Resonant atoms and molecules on the zincblende lattice at filling 1

Each site of the infinite zincblende lattice (the diamond net, with A and B sites alternating) holds any number of atoms a and molecules b, with n = n_a + 2n_b. An A site (1/2 of all) has 4 neighbours, and a B site has 4 neighbours.
H = −Σ_⟨ij⟩ K_ij + Σ u_i, with K_ij = a_i†a_j + ½b_i†b_j + h.c. and u = 10n(n − 1) − 10n_b − 5(b†a² + h.c.), to which B sites add 20n.
Bound e, the lowest energy per site at mean density ⟨n⟩ = 1.

Bounds and percentage ranges are rounded outwards (lower ends down, upper ends up). Gaps and other percentages come from the printed numbers.

Anderson's bound writes H as a sum of overlapping cluster Hamiltonians h, each at least its lowest level. A chemical potential handles the density: replacing u by v = u − 6.5n shifts e by −6.5. Each h conserves N = Σ n, so small N can be diagonalized (levels at or near the minimum are rounded down, to certified floors). For the tail of large N, h is bounded by a sum of one-site floors, since ±K_ij ≤ n_i + n_j, and b†a² + h.c. ≤ 4n_b + ¼n_a(n_a − 1) gives u ≥ −(95/4)n + (35/4)n² before the shift on B.
A bond, from A to B, has h = −K₁₂ + ¼v₁ + ¼v₂. On |0, b⟩, |0, a²⟩, |b, 0⟩, |a, a⟩, |a², 0⟩ it is [37/4, −(5/4)√2, −1/2, 0, 0; −(5/4)√2, 47/4, 0, −√2, 0; −1/2, 0, −3/4, 0, −(5/4)√2; 0, −√2, 0, 7/4, −√2; 0, 0, −(5/4)√2, −√2, 7/4]. For N = 0…5 the lowest levels are 0, −1.818, −1.823, 1.232, 6.211, 13.223. For whole n the floor is 2.1875n² − 8.5625n ≥ 8n − 31.25 on A and 2.1875n² − 3.5625n ≥ 8n − 15 on B, so h ≥ 8N − 46.25, which is at least 1.75 from N = 6 on. So e ≥ 6.5 + 2 × (−1.823) ≥ 2.854.

For the star of bonds around a B site, let h be u − 6.88n at the centre, plus the mean of u − 6.88n − 4K over its 4 neighbours. For N = 0…10 the lowest levels are 0, −1.985, −3.85, −5.588, −7.181, −7.391, −7.52, −7.5808, −7.58, −1.268, 5.394, and none is below 12.405 from there to N = 16. For whole n the floor is 8.75n² − 14.63n ≥ 10n − 15.88 on the centre and 2.1875n² − 8.6575n ≥ 10n − 39.63 on each of 4 tips, so h ≥ 10N − 174.4, which is at least −4.4 from N = 17 on. The stars add up to H with u replaced by u − 6.88n, so e ≥ 6.88 + 1/2 × (−7.5808) ≥ 3.089.

Trial states bound e from above. The best Gutzwiller product of one-site states that was found has n = 2 on A, and n = 0 on B. On-site energy 3.17 and hopping 0 give e ≤ 3.170. Products of clusters of 2 sites, holding 1/4 of the bonds, give 3.152. Those of 4 sites, holding 3/8 of the bonds, give 3.143.

In the table, a cluster's bonds first have equal weights within a class, each with its share of its ends. Then each u, n and bond gets its own weight. The chemical potential is optimized for every entry. Sectors up to the listed N are certified one by one, on symmetric states, which hold the lowest level by Perron–Frobenius. Gaps from the reweighted bounds to 3.143 are relative to T = 0.0551, the size of the hopping energy in the cluster product.
clusters | sites | N ≤ | states in the largest sector | e ≥ (equal) | e ≥ (reweighted) | gap | seconds
bonds | 2 | 18 | 385 | 2.854 | 2.854 | 525% | 0.3
pairs of adjacent bonds | 3, 3 | 10 | 332 | 2.961 | 3.010 | 241% | 0.8
stars | 5, 5 | 19 | 27805 | 3.046 | 3.090 | 96% | 39

Once averaged over the lattice's symmetries, a state has the same ⟨n⟩, ⟨u⟩ and ⟨K⟩ throughout each class, and reweighting exploits that. The optimum of the equally weighted stars has these uncertified averages:
part | averages | its best share of the class's u or K
α: 1 A site of degree 4 | ⟨n⟩ = 1.97, ⟨u⟩ = 6.17 | 0.01
β: 4 B sites of degree 1 | ⟨n⟩ = 0.01, ⟨u⟩ = 0.15 | <0.01
4 bonds α–β | ⟨K⟩ = 0.13 | 0.01
γ: 1 B site of degree 4 | ⟨n⟩ = 0.03, ⟨u⟩ = 0.61 | 1.00
δ: 4 A sites of degree 1 | ⟨n⟩ = 1.99, ⟨u⟩ = 6.32 | 0.99
4 bonds γ–δ | ⟨K⟩ = 0.14 | 0.99
After reweighting, and leaving out any cluster whose bonds get almost no weight, ⟨u⟩ = 6.27 on A sites, ⟨u⟩ = 0.26 on B sites and ⟨K⟩ = 0.09 on bonds. Leaving the weights of n, of u or of the bonds unoptimized gives 3.089, 3.088 or 3.089. With all weights free, also making equivalent sites agree on every P(n) up to n = 4 adds nothing visible. Thus 3.090 ≤ e ≤ 3.143, and the Gutzwiller bound is too high by 49% to 146% of T.

With the hopping scaled by s, using reweighted pairs of adjacent bonds:
s | e ≥ | Gutzwiller e ≤
1/4 | 3.160 | 3.170
1/2 | 3.132 | 3.170
3/4 | 3.084 | 3.170
5/4 | 2.906 | 3.170
3/2 | 2.761 | 3.170
2 | 2.282 | 3.159
As e is concave in s, the true hopping energy at s = 1 is at least (2.761 − 3.143)/0.5 = −0.764 and at most (3.143 − 3.16)/0.75 < −0.022.